Quantum Max Cut on a graph with 10 vertices and 14 edges

On 10 qubits, hᵢⱼ = (1 − SWAPᵢⱼ)/2 projects on a singlet. Bound the top eigenvalue λ of Σ hᵢⱼ over the 14 edges 1–2, 1–9, 2–3, 2–10, 3–4, 3–5, 4–5, 4–7, 5–6, 6–7, 7–8, 8–9, 8–10, 9–10.

Bounds are rounded outwards (lower ones down, upper ones up). Percentages come from the printed bounds, and the share of λ that the matching achieves is rounded down.

Any state's score bounds λ from below. A maximum cut, {1,3,4,6,8,10} | {2,5,7,9}, misses 3–4, 8–10, and scores 12/2 as a product state. Singlets on the matching 1–9, 2–10, 3–4, 5–6, 7–8 leave 1/4 on the other edges, and score 5 + 9/4 = 7.25.

From above, a star of d edges has Σh ≤ (d+1)/2, so the positive parts of 2⟨h⟩ − 1 form a fractional matching. Its dual, yᵢ + yⱼ ≥ 1 with y = 1/2 on every vertex, gives λ ≤ (14 + 5)/2 = 9.5.

Squares of Hermitian operators are nonnegative, and expand by h² = h and {hᵢⱼ, hᵢₖ} = (hᵢⱼ + hᵢₖ − hⱼₖ)/2. Images are under (1 6)(2 7)(3 8)(4 10)(5 9).
  (5 − 2h₁,₂ − 4h₁,₉)² = 25 − 12h₁,₂ − 20h₁,₉ − 4h₂,₉, weight 3, 2 images
  (5 − h₁,₂ − 3(h₂,₃ + h₂,₁₀))² = 25 − 6h₁,₂ − 15(h₂,₃ + h₂,₁₀) − 1.5(h₁,₃ + h₁,₁₀) − 4.5h₃,₁₀, weight 4, 2 images
  (3 − 2(h₃,₄ + h₃,₅ + h₄,₅))² = 9 − 6(h₃,₄ + h₃,₅ + h₄,₅), weight 10, 2 images
The weighted sum is ≥ 0, with constant 2×3×25 + 2×4×25 + 2×10×9 = 530. Dropping non-edges, each coefficient of −h should reach 60:
  1–2, 6–7: 3×12 + 4×6 = 60
  1–9, 5–6: 3×20 = 60
  2–3, 7–8: 4×15 = 60
  2–10, 4–7: 4×15 = 60
  3–4, 8–10: 10×6 = 60
  3–5, 8–9: 10×6 = 60
  4–5, 9–10: 10×6 = 60
So λ ≤ 530/60 < 8.8334.

Diagonalization certifies 8.30548 ≤ λ ≤ 8.30549. Measured from the lower end, the stars are 14% off and these squares 6.4%. At level k of a hierarchy, a semidefinite program finds the best sum of squares of degree-k polynomials in Paulis or swaps:
  Pauli level 1 (25 moments): λ ≤ 11.5565, 39% off
  swap level 1 (355 moments): λ ≤ 8.4180, 1.4% off
  Pauli level 2 (355 moments, 0.2 s): λ ≤ 8.3346, 0.35% off
  swap level 1 plus products of two edges (1138 moments, 1 s): λ ≤ 8.30549, <0.001% off

Uncertified ⟨h⟩ at swap level 1 (in brackets, the top eigenstate), for one edge of each symmetry class: 0.55 (0.56) on 1–2, 0.86 (0.87) on 1–9, 0.72 (0.70) on 2–3, 0.65 (0.64) on 2–10, 0.64 (0.64) on 3–4, 0.28 (0.19) on 3–5, 0.51 (0.54) on 4–5. The relaxation puts 4.007 on the 10 pairs within {1,2,8,9,10}, where a total spin ≥ 1/2 allows (5 − 1)(5 + 3)/8 = 4. That constraint with its symmetry images gains almost nothing.

Total spin 5 scores 0. For each lower total spin S, the top eigenvalue, and its bound from swap level 1 with ⟨hS²⟩ = S(S+1)⟨h⟩ imposed:
  S = 4, irrep [9,1], dimension 10 − 1 = 9: 2.573; bound 2.721
  S = 3, irrep [8,2], dimension 45 − 10 = 35: 4.962; bound 5.199
  S = 2, irrep [7,3], dimension 120 − 45 = 75: 6.716; bound 6.999
  S = 1, irrep [6,4], dimension 210 − 120 = 90: 7.978; bound 8.118
  S = 0, irrep [5,5], dimension 252 − 210 = 42: 8.305; bound 8.409
Only S = 0 has a bound reaching λ.

By the printed squares alone, the matching achieves 7.25/8.8334 ≥ 82.0% of λ.